Temple's inequality by Wick ordering in two dimensions

(a) A particle in two dimensions has H = −∇² + V with V = x⁴/4 − x²y/10 + x² + y² (ħ²/2m = 1). E₀ is its lowest energy. Enclose E₀ from the mean and variance of H in a Gaussian.
(b) As in (a), with V = x⁴/4 − x²y/5 + x² + y².
(c) As in (a), with V = x⁴/4 − x²y/2 + x² + y².

Bounds are rounded outwards (lower ones down, upper ones up), and energy variances are rounded up. Gaps and percentages come from the rounded numbers as printed.

(a) The ground state is unchanged by every reversal of coordinates that keeps V; let E₁ be the next such level. With V₀ = 49x²/36 + 121y²/144,
  V − V₀ = (1/4)(x² − y/5 − 77/90)² + x²/15 + (539/3600)(y − 2/7)² − 253/1296
V₀'s first such excited state is the one that grows as y times its Gaussian, at 7/6 + 11/12 + 11/6 = 47/12, so E₁ ≥ 47/12 − 253/1296 > 37/10 = ρ. If E₁ ≥ ρ, then (H − E₀)(H − ρ) ≥ 0, so a state of mean energy η < ρ and variance σ² gives Temple's bounds η − σ²/(ρ − η) ≤ E₀ ≤ η.

If a Gaussian φ² gives x the variance α, the Wick powers :x²: = x² − α, :x³: = x³ − 3αx and :x⁴: = x⁴ − 6αx² + 3α² are orthogonal, with ⟨(:xⁿ:)²⟩ = n!αⁿ. Mixed powers are their products. In them, the constant term of Hφ/φ is η and the rest gives σ².

Take φ = e^(−3x²/4 − y²/2), with variances (1/3, 1/2). Then
  Hφ/φ = x⁴/4 − x²y/10 − 5x²/4 + 5/2
    = (1/4):x⁴: − (1/10):x²y: − (3/4):x²: − (1/30):y: + 13/6
  σ² = (1/4)²(8/27) + (1/10)²(1/9) + (3/4)²(2/9) + (1/30)²(1/2) ≤ 0.146
with 86% of that from :x²:. So η = 13/6 and E₀ ≥ 13/6 − 0.146/(37/10 − 13/6) = 14293/6900 > 2.0714.

Take φ = e^(−2x²/3 − y²/2), with variances (3/8, 1/2). Then
  Hφ/φ = x⁴/4 − x²y/10 − 7x²/9 + 7/3
    = (1/4):x⁴: − (1/10):x²y: − (31/144):x²: − (3/80):y: + 1649/768
  σ² = (1/4)²(243/512) + (1/10)²(9/64) + (31/144)²(9/32) + (3/80)²(1/2) ≤ 0.0449
with 66% of that from :x⁴:. So η = 1649/768 and E₀ ≥ 1649/768 − 0.0449/(37/10 − 1649/768) > 2.1182.

So 2.1182 ≤ E₀ ≤ 2.1472, a gap of 1.4% of the zero-point energy. Numerically (uncertified) E₀ ≈ 2.14130. On the same scale the lower bounds 2.0714 and 2.1182 miss it by 3.3% and 1.1%, and the upper bounds 2.1667 and 2.1472 by 1.2% and 0.28%.

(b) With V₀ = 121x²/100 + 81y²/100,
  V − V₀ = (1/4)(x² − 2y/5 − 1/2)² + x²/25 + (3/20)(y − 1/3)² − 19/240
V₀'s first such excited state is the one that grows as y times its Gaussian, at 11/10 + 9/10 + 9/5 = 19/5, so E₁ ≥ 19/5 − 19/240 > 37/10 = ρ.

Take φ = e^(−3x²/4 − y²/2), with variances (1/3, 1/2). Then
  Hφ/φ = x⁴/4 − x²y/5 − 5x²/4 + 5/2
    = (1/4):x⁴: − (1/5):x²y: − (3/4):x²: − (1/15):y: + 13/6
  σ² = (1/4)²(8/27) + (1/5)²(1/9) + (3/4)²(2/9) + (1/15)²(1/2) ≤ 0.151
with 83% of that from :x²:. So η = 13/6 and E₀ ≥ 13/6 − 0.151/(37/10 − 13/6) = 28541/13800 > 2.068.

Take φ = e^(−2x²/3 − y²/2), with variances (3/8, 1/2). Then
  Hφ/φ = x⁴/4 − x²y/5 − 7x²/9 + 7/3
    = (1/4):x⁴: − (1/5):x²y: − (31/144):x²: − (3/40):y: + 1649/768
  σ² = (1/4)²(243/512) + (1/5)²(9/64) + (31/144)²(9/32) + (3/40)²(1/2) ≤ 0.0512
with 58% of that from :x⁴:. So η = 1649/768 and E₀ ≥ 1649/768 − 0.0512/(37/10 − 1649/768) > 2.114.

So 2.114 ≤ E₀ ≤ 2.148, a gap of 1.6% of the zero-point energy. Numerically (uncertified) E₀ ≈ 2.1395. On the same scale the lower bounds 2.068 and 2.114 miss it by 3.3% and 1.2%, and the upper bounds 2.167 and 2.148 by 1.3% and 0.40%.

(c) With V₀ = x² + 25y²/36,
  V − V₀ = (1/4)(x² − y)² + y²/18
V₀'s first such excited state is the one that grows as y times its Gaussian, at 1 + 5/6 + 5/3 = 7/2, so E₁ ≥ 7/2 = ρ.

Take φ = e^(−x²/2 − y²/2), with variances (1/2, 1/2). Then
  Hφ/φ = x⁴/4 − x²y/2 + 2
    = (1/4):x⁴: − (1/2):x²y: + (3/4):x²: − (1/4):y: + 35/16
  σ² = (1/4)²(3/2) + (1/2)²(1/4) + (3/4)²(1/2) + (1/4)²(1/2) ≤ 0.469
with 60% of that from :x²:. So η = 35/16 and E₀ ≥ 35/16 − 0.469/(7/2 − 35/16) = 10981/6000 > 1.830.

Take φ = e^(−2x²/3 − y²/2), with variances (3/8, 1/2). Then
  Hφ/φ = x⁴/4 − x²y/2 − 7x²/9 + 7/3
    = (1/4):x⁴: − (1/2):x²y: − (31/144):x²: − (3/16):y: + 1649/768
  σ² = (1/4)²(243/512) + (1/2)²(9/64) + (31/144)²(9/32) + (3/16)²(1/2) ≤ 0.0955
with 37% of that from :x²y:. So η = 1649/768 and E₀ ≥ 1649/768 − 0.0955/(7/2 − 1649/768) > 2.076.

So 2.076 ≤ E₀ ≤ 2.148, a gap of 3.4% of the zero-point energy. Numerically (uncertified) E₀ ≈ 2.1265. On the same scale the lower bounds 1.830 and 2.076 miss it by 14% and 2.4%, and the upper bounds 2.188 and 2.148 by 2.9% and 1.0%.